A ladder of bounds on the lowest ¹Ag, ³Bu and ¹Bu levels of Li₂H₂⁶⁺ (trans chain, R = 1.25 bohr)

Two electrons move in the continuum around fixed nuclei: H(1), Li(1), Li(2) and H(2) form a chain with bonds R, bond angles of 120° and a dihedral angle of 180°, where R = 1.25. In atomic units Ĥ = h₁ + h₂ + 1/r₁₂, with h = −∇²/2 − 1/r_H(1) − 3/r_Li(1) − 3/r_Li(2) − 1/r_H(2). Energies omit the nuclear repulsion, 2·3/1.25 + 9/1.25 + 2·3/2.165 + 1/3.307 ≈ 15.074. The point group is C2h, with H(1) at (1.25, 1.08, 0), Li(1) at (0.63, 0, 0), Li(2) at (−0.63, 0, 0) and H(2) at (−1.25, −1.08, 0). In each of the sectors ¹Ag (totally symmetric), ³Bu (transforming like x) and ¹Bu, the levels are E₀ ≤ E₁ ≤ …, with each multiplet counted once. Enclose E₀.

Bounds are rounded outwards (lower ones and ρ down, upper ones up). Percentage gaps come from the printed numbers.

The simplest bound unites the centres. With the hydrogen-like g_A = −∇²/2 − 8/r_A, h = (1/8)g_H(1) + (3/8)g_Li(1) + (3/8)g_Li(2) + (1/8)g_H(2), so dropping the repulsion and filling each g's shells gives at least −64 for singlets (1s²) and −40 for triplets (1s 2s). The states of h below −1.98 are counted by the eigenvalues above 1 of its Birman–Schwinger kernel. Expanding that in 1540 Sturmians, with a bound on the rest, shows that eigenvalue number 19 is at most 0.985, so there are only 18: 7×ag + 6×bu + 3×au + 2×bg. Gaussian orbitals |i⟩ approximate those, and 3×ag + 2×bu + bg + au more allow for correlation. Bounds on their residuals prove h ≥ Σ eᵢ|i⟩⟨i| − 1.98(1 − P), where P projects on all 25. These are the main ones used below, with their radius about the centre of charge, their mean inverse distance from each kind of centre (which shows where they sit) and their e:

orbital | √⟨r²⟩ | ⟨1/r_H(1)⟩ | ⟨1/r_Li(1)⟩ | e
1ag | 0.755 | 0.63 | 1.90 | −8.634
1bu | 0.862 | 0.64 | 2.02 | −7.577
2bu | 1.31 | 0.73 | 0.89 | −4.562
2ag | 1.7 | 0.90 | 0.78 | −4.096
3ag | 1.4 | 0.58 | 1.02 | −3.661
3bu | 1.8 | 0.70 | 0.78 | −3.462

¹Ag has 10·11/2 (ag⊗ag) + 8·9/2 (bu⊗bu) + 4·5/2 (au⊗au) + 3·4/2 (bg⊗bg) = 107 configurations. ³Bu has 10·8 (ag⊗bu) + 4·3 (au⊗bg) = 92 configurations. ¹Bu has 10·8 (ag⊗bu) + 4·3 (au⊗bg) = 92 configurations. Without repulsion a configuration has its bare energy, the sum of its e. A state with an electron outside P is only known to lie above −8.634 − 1.98 = −10.614, a ceiling on every bound from these orbitals. Bazley's projection restores part of the repulsion: by Cauchy–Schwarz, 1/r₁₂ is at least the operator that is (Q r₁₂ Q)⁻¹ on a set Q of configurations and 0 elsewhere, so that replacement lowers every level.

Alone in Q, a configuration is lifted by 1/⟨r₁₂⟩, which is less than its true ⟨1/r₁₂⟩, while the others stay at their bare energies. The lowest few are:

sector | configuration | bare | ⟨r₁₂⟩ | bare + 1/⟨r₁₂⟩ | ⟨1/r₁₂⟩
¹Ag | (1ag)² | −8.634 − 8.634 = −17.268 | 0.9657 | −16.23 | 1.42
¹Ag | (1bu)² | −7.577 − 7.577 = −15.154 | 1.081 | −14.23 | 1.40
¹Ag | 1ag 2ag | −8.634 − 4.096 = −12.730 | 1.673 | −12.13 | 0.812
¹Ag | 1ag 3ag | −8.634 − 3.661 = −12.295 | 1.416 | −11.59 | 0.982
³Bu | 1ag 1bu | −8.634 − 7.577 = −16.211 | 1.359 | −15.48 | 0.815
³Bu | 1ag 2bu | −8.634 − 4.562 = −13.196 | 1.474 | −12.52 | 0.794
³Bu | 1ag 3bu | −8.634 − 3.462 = −12.096 | 1.865 | −11.56 | 0.644
³Bu | 1bu 2ag | −7.577 − 4.096 = −11.673 | 1.777 | −11.11 | 0.699
¹Bu | 1ag 1bu | −8.634 − 7.577 = −16.211 | 0.7013 | −14.79 | 1.94
¹Bu | 1ag 2bu | −8.634 − 4.562 = −13.196 | 1.340 | −12.45 | 0.963
¹Bu | 1ag 3bu | −8.634 − 3.462 = −12.096 | 1.842 | −11.55 | 0.745
¹Bu | 1bu 2ag | −7.577 − 4.096 = −11.673 | 1.671 | −11.07 | 0.794

With Q made of all configurations of the lowest orbitals (11 s in all), each sector's first two levels are bounded as follows:

orbitals | size of Q in ¹Ag | E₀ ≥ | E₁ ≥ | size of Q in ³Bu | E₀ ≥ | E₁ ≥ | size of Q in ¹Bu | E₀ ≥ | E₁ ≥
1 | 1 | −16.233 | −15.154 | 0 | −16.211 | −13.196 | 0 | −16.211 | −13.196
2 | 2 | −16.174 | −14.062 | 1 | −15.476 | −13.196 | 1 | −14.786 | −13.196
3 | 4 | −16.170 | −14.058 | 2 | −15.475 | −12.517 | 2 | −14.783 | −12.447
4 | 5 | −16.167 | −14.057 | 2 | −15.475 | −12.517 | 2 | −14.783 | −12.447
6 | 10 | −16.146 | −14.021 | 6 | −15.456 | −12.505 | 6 | −14.748 | −12.433
9 | 18 | −16.136 | −13.994 | 13 | −15.447 | −12.494 | 13 | −14.713 | −12.422
13 | 31 | −16.132 | −13.992 | 24 | −15.447 | −12.477 | 24 | −14.710 | −12.393
18 | 58 | −16.126 | −13.977 | 48 | −15.441 | −12.474 | 48 | −14.697 | −12.390
21 | 76 | −16.117 | −13.940 | 65 | −15.433 | −12.469 | 65 | −14.654 | −12.384
25 | 107 | −16.082 | −13.884 | 92 | −15.420 | −12.452 | 92 | −14.590 | −12.358

For a normalized ψ of K symmetrized correlated Gaussians, λ = ⟨Ĥ⟩ is an upper bound and r = (Ĥ − λ)ψ is the residual. If λ < ρ ≤ E₁, then (Ĥ − E₀)(Ĥ − ρ) ≥ 0, which gives Temple's E₀ ≥ λ − ‖r‖²/(ρ − λ). Even with half its kinetic energy, h is certified to stay above −14.3. So with T the electrons' kinetic energy and any s > 0, Ĥ + c ≥ (T + s)/2 for c = 28.6 + s/2. Dividing the product by Ĥ + c discounts the residual's short wavelengths, and gives the weighted bound E₀ ≥ λ − μ(ρ + c)/(ρ − λ) for a certified μ ≥ 2⟨r|(T + s)⁻¹|r⟩. Both norms are rounded up far enough to cover the rounding of λ.

¹Ag has ρ = −13.884, s = 5 and c = 31.1:

K | λ | ‖r‖² | μ | Temple's bound | weighted bound | seconds
4 | −15.915 | 28.0 | 0.200 | −29.8 | −17.611 | 0.07
8 | −15.993 | 18.5 | 0.0502 | −24.77 | −16.403 | 0.2
16 | −16.0113 | 8.82 | 0.0108 | −20.16 | −16.0988 | 0.4
32 | −16.0154 | 4.41 | 0.00159 | −18.09 | −16.0283 | 1.0
64 | −16.01601 | 1.64 | 0.000194 | −16.786 | −16.01758 | 3.9
128 | −16.016083 | 0.591 | 2.17×10⁻⁵ | −16.294 | −16.016259 | 12
256 | −16.0160901 | 0.370 | 2.90×10⁻⁶ | −16.190 | −16.0161136 | 50

In the last row ρ − λ = 2.1320901, so the weighted bound subtracts 2.90×10⁻⁶·17.216/2.1320901 ≤ 0.0000235.

³Bu has ρ = −12.452, s = 5 and c = 31.1:

K | λ | ‖r‖² | μ | Temple's bound | weighted bound | seconds
4 | −15.336 | 28.4 | 0.116 | −25.19 | −16.087 | 0.09
8 | −15.379 | 13.9 | 0.0230 | −20.13 | −15.526 | 0.2
16 | −15.3907 | 6.46 | 0.00568 | −17.59 | −15.4268 | 0.4
32 | −15.39283 | 4.04 | 0.000864 | −16.77 | −15.39831 | 0.9
64 | −15.393135 | 1.31 | 9.49×10⁻⁵ | −15.839 | −15.393737 | 3.2
128 | −15.3931688 | 0.586 | 1.05×10⁻⁵ | −15.593 | −15.3932354 | 12
256 | −15.3931720 | 0.326 | 1.84×10⁻⁶ | −15.505 | −15.3931837 | 50

In the last row ρ − λ = 2.9411720, so the weighted bound subtracts 1.84×10⁻⁶·18.648/2.9411720 ≤ 0.0000117.

¹Bu has ρ = −12.358, s = 5 and c = 31.1:

K | λ | ‖r‖² | μ | Temple's bound | weighted bound | seconds
4 | −14.323 | 22.2 | 0.129 | −25.7 | −15.554 | 0.08
8 | −14.375 | 18.6 | 0.0492 | −23.60 | −14.833 | 0.2
16 | −14.396 | 8.83 | 0.0117 | −18.73 | −14.504 | 0.3
32 | −14.4008 | 4.97 | 0.00211 | −16.84 | −14.4202 | 0.9
64 | −14.40164 | 1.59 | 0.000257 | −15.180 | −14.40400 | 3.0
128 | −14.401737 | 0.606 | 2.92×10⁻⁵ | −14.699 | −14.402005 | 14
256 | −14.4017462 | 0.351 | 4.80×10⁻⁶ | −14.574 | −14.4017903 | 47

In the last row ρ − λ = 2.0437462, so the weighted bound subtracts 4.80×10⁻⁶·18.742/2.0437462 ≤ 0.0000441.

Here are the lower bounds together. In brackets is each one's gap to the best upper bound, relative to the ionization energy (the ion's ground energy, from a separate trial function, less this level's upper bound: −8.627 + 16.016 = 7.389 for ¹Ag, −8.627 + 15.393 = 6.766 for ³Bu, −8.627 + 14.401 = 5.774 for ¹Bu).

method | ¹Ag | ³Bu | ¹Bu
united centres | −64 (649%) | −40 (364%) | −64 (859%)
bare | −17.268 (17%) | −16.211 (12%) | −16.211 (31%)
Bazley, one configuration | −16.233 (2.9%) | −15.476 (1.2%) | −14.786 (6.7%)
Bazley, 25 orbitals | −16.082 (0.89%) | −15.420 (0.40%) | −14.590 (3.3%)
Temple | −16.190 (2.4%) | −15.505 (1.7%) | −14.574 (3.0%)
weighted | −16.0161136 (0.00032%) | −15.3931837 (0.00017%) | −14.4017903 (0.00076%)
E₀ ∈ | [−16.0161136, −16.0160901] | [−15.3931837, −15.3931720] | [−14.4017903, −14.4017462]

³Bu − ¹Ag is in [0.6229064, 0.6229416], and the first row whose bound on ³Bu proves that order is "Bazley, one configuration". ¹Bu − ¹Ag is in [1.6142998, 1.6143674], and the first row whose bound on ¹Bu proves that order is "Bazley, one configuration". Adding at least 15.073 for the centres puts ¹Ag above −0.944, at least 8.056 above separated ground-state Li²⁺ + Li²⁺ + H⁺ + H⁺ (−9/2 − 9/2 = −9). Adding at least 15.073 for the centres puts ³Bu above −0.321, at least 8.679 above separated ground-state Li²⁺ + Li²⁺ + H⁺ + H⁺. The lowest triplet is ³Bu, as the same methods give ³Au ≥ −12.188, ³Ag ≥ −12.097 and ³Bg ≥ −11.233. The last trial functions have these means, which are not bounds (Σ runs over the electrons, and equivalent centres are averaged):

state | kinetic energy | r₁₂ | 1/r₁₂ | Σ1/r_H(1) | Σ1/r_Li(1)
¹Ag | 7.821 | 1.16 | 1.094 | 1.259 | 3.735
³Bu | 9.685 | 1.40 | 0.790 | 1.276 | 3.886
¹Bu | 8.312 | 0.811 | 1.655 | 1.280 | 3.635